A lower bound from overlapping impurity models for a 15-site piece of the square lattice in the Hubbard model

The sites, with one orbital each, lie on a square grid:

 1   2           3
 4   5   6   7   8
     9  10  11  12
    13  14  15

The 20 nearest-neighbour bonds are 1–2, 4–5–6–7–8, 9–10–11–12, 13–14–15, 1–4, 2–5, 3–8, 5–9, 6–10, 7–11, 8–12, 9–13, 10–14 and 11–15. The Hamiltonian is H = −t Σ hᵢⱼ + U Σ nᵢ↑nᵢ↓, where hᵢⱼ = Σσ (c†ᵢσ cⱼσ + h.c.) hops along a bond. Here t = 1 and U = 1, so energies are in units of t.

We bound E₀, the lowest energy of this finite lattice model with 10 electrons, by writing H as small impurity models plus free electrons.

Bounds are rounded outwards (lower ones down, upper ones up). Gaps and their percentages come from the printed numbers.

The one-electron levels are ±3.015, ±2.215, ±1.881, ±1.149, ±1, ±0.379 and 0 (three times), so 10 free electrons close a shell below a gap of 0.621. The best determinant found gives −16.796 and a matrix-product state of bond dimension 320 gives E₀ ≤ −16.966. The difference, 0.170, serves as the correlation energy.

Let P be the spin-summed density matrix of free electrons at a temperature τ. For τ = 0.2, the best of seven tried for single sites, the chemical potential is −0.69 and the occupations, each rounded from its full value, are over 1.99 (×2), 1.99, 1.82, 1.65, 0.35, 0.06 (×3), 0.01 and under 0.01 (×5). In P, site i is tied to just one other orbital, its bath fᵢ ∝ Σ Pᵢⱼcⱼ over j ≠ i. Since n↑n↓ = 0.5(n − 1)² + 0.5(n − 1), we take from H, for each site, the two-orbital piece 0.5(nᵢ − 1)² − vΣσ(c†ᵢσfᵢσ + h.c.) + a(nᵢ − 1) + b(Σσ f†ᵢσfᵢσ − 1), with fᵢ normalized. What remains has no interaction, and the lowest energies of all the parts add up to a lower bound, although the fᵢ overlap. A piece's lowest energy is taken over all electron numbers. Below, fᵢ is row i of 100P, rounded and without its smallest entries, for the first of the equivalent sites; v, a and b are tuned; and the slack is the piece's mean in the symmetry-averaged trial state less its bound.

sites | fᵢ ∝ | v | a | b | energy ≥ | slack
1 | 54c₂ + 54c₄ + 28c₅ + 18c₁₅ − 17c₁₀ − 16c₆ − 12c₉ − 10c₇ + 9c₁₂ + 6c₁₁ − 6c₁₃ + 4c₁₄ | 0.39 | 0.73 | 0.24 | −0.6481 | 0.012
2, 4 | 54c₁ + 46c₄ + 41c₅ − 9c₁₀ − 5c₇ + 5c₁₅ − 4c₁₃ + 3c₉ + 3c₁₂ − 3c₁₄ | 0.39 | 0.75 | 0.02 | −0.7449 | 0.007
3 | 62c₈ + 24c₁₂ + 18c₁₃ + 14c₇ − 14c₁₀ − 13c₁₅ − 12c₁₁ − 10c₆ + 8c₉ | 0.24 | 0.71 | 0.14 | −0.4176 | 0.019
5 | 43c₆ + 41c₂ + 41c₄ + 40c₉ + 28c₁ − 21c₁₅ + 18c₁₀ − 11c₁₁ − 11c₁₄ + 10c₇ − 9c₁₂ + 6c₁₃ | 0.51 | 0.23 | −0.29 | −0.8793 | 0.017
6 | 48c₇ + 43c₅ + 42c₁₀ + 20c₉ − 17c₁₃ − 17c₁₅ − 16c₁ − 15c₁₄ + 14c₁₁ − 13c₁₂ − 10c₃ | 0.33 | 0.55 | 0.23 | −0.4909 | 0.025
7 | 48c₆ + 40c₈ + 37c₁₁ + 24c₁₂ − 23c₁₃ + 19c₁₀ − 15c₁₄ + 14c₃ − 10c₁ + 10c₅ − 8c₉ − 5c₂ − 5c₄ | 0.3 | 0.64 | 0.19 | −0.4717 | 0.021
8 | 62c₃ + 50c₁₂ + 40c₇ − 13c₁₀ − 12c₁₅ + 11c₁₁ + 9c₁₃ − 9c₁₄ | 0.48 | 0.61 | 0.4 | −0.7565 | 0.029
9 | 53c₁₃ + 40c₅ + 37c₁₀ + 24c₁₄ + 20c₆ − 16c₁₁ − 16c₁₅ − 12c₁ + 8c₃ − 8c₇ − 6c₁₂ + 3c₂ + 3c₄ | 0.25 | 0.53 | 0.16 | −0.3580 | 0.030
10 | 42c₆ + 37c₉ + 35c₁₄ + 34c₁₁ + 21c₁₃ + 20c₁₅ + 19c₇ + 18c₅ − 17c₁ − 14c₃ − 13c₈ − 9c₂ − 9c₄ | 0.31 | 0.68 | 0.18 | −0.5068 | 0.020
11 | 51c₁₅ + 40c₁₂ + 37c₇ + 34c₁₀ + 20c₁₄ − 16c₉ − 16c₁₃ + 14c₆ − 12c₃ − 11c₅ + 11c₈ + 6c₁ | 0.31 | 0.5 | 0.2 | −0.4497 | 0.029
12 | 50c₈ + 40c₁₁ + 24c₃ + 24c₇ + 15c₁₅ − 13c₆ + 9c₁ − 9c₅ − 6c₉ + 3c₂ + 3c₄ | 0.16 | 0.6 | 0.09 | −0.2551 | 0.022
13 | 53c₉ + 51c₁₄ − 23c₇ + 21c₁₀ + 18c₃ − 17c₆ − 16c₁₁ + 9c₈ + 8c₁₅ − 6c₁ + 6c₅ − 4c₂ − 4c₄ | 0.37 | 0.72 | 0.25 | −0.6054 | 0.019
14 | 51c₁₃ + 50c₁₅ + 35c₁₀ + 24c₉ + 20c₁₁ − 15c₆ − 15c₇ − 11c₅ − 9c₈ + 4c₁ − 3c₂ − 3c₄ | 0.27 | 0.49 | 0.14 | −0.3885 | 0.027
15 | 51c₁₁ + 50c₁₄ − 21c₅ + 20c₁₀ + 18c₁ − 17c₆ − 16c₉ + 15c₁₂ − 13c₃ − 12c₈ + 8c₁₃ + 5c₂ + 5c₄ | 0.34 | 0.69 | 0.22 | −0.5505 | 0.014

The 15 pieces add up to at least −8.2679. H's one-body matrix less theirs has eigenvalues e = −3.024, −2.100, −1.487, −1.188, −1.185, −1.182, −1.181, −1.178, −1.160, −0.682, −0.383, −0.110, 0.602, 1.047 and 1.842, and the remainder is Σ e(n − 1) over those orbitals, plus (U/2)(10 − 15) = −2.5. With 10 electrons Σ e(n − 1) is at least −6.599, so E₀ ≥ −2.5 − 6.599 − 8.2679 = −17.3669. The 15 pieces' slacks add up to 0.298, which is 74% of the 0.4009 between this and the upper bound. The pieces take so much hopping that the gap at the Fermi level shrinks from 0.621 to almost nothing in the remainder.

With P unrounded, τ sets how far the baths reach. A piece can also be a bond with its baths (orthogonalized to it and each other), any one-body terms and tuned shares of U. Each bound is found and verified in about 0.4 s for sites and 2.1 s for bonds, and gaps are shares of the correlation energy.

τ | neighbours' share of Σ Pᵢⱼ², i ≠ j | E₀ ≥ from 15 sites | gap | E₀ ≥ from 20 bonds | gap
0.1 | 70% | −17.337 | 218% | −17.121 | 91%
0.2 | 75% | −17.330 | 214% | −17.153 | 110%
0.3 | 79% | −17.426 | 271% | −17.181 | 126%
0.5 | 86% | −17.659 | 408% | −17.224 | 152%
0.7 | 90% | −17.777 | 477% | −17.259 | 172%
1 | 94% | −17.863 | 528% | −17.292 | 192%
2 | 98% | −17.929 | 566% | −17.343 | 222%

Without baths, the bounds and gaps are −18.521 (915%) for sites, −18.202 (727%) for bonds and −17.859 (525%) for triples. At best, −17.121 ≤ E₀ ≤ −16.966. At other U, the best of those temperatures give:

U | best determinant | E₀ ≤ | τ | E₀ ≥ from sites | gap | τ | E₀ ≥ from bonds | gap
0.5 | −17.6560 | −17.6993 | 0.1 | −17.8017 | 236% | 0.1 | −17.7441 | 103%
2 | −15.088 | −15.736 | 0.3 | −16.758 | 158% | 0.1 | −16.245 | 79%
4 | −12.133 | −14.019 | 0.5 | −16.173 | 114% | 1 | −15.070 | 56%
8 | −9.609 | −12.283 | 1 | −15.527 | 121% | 1 | −13.897 | 60%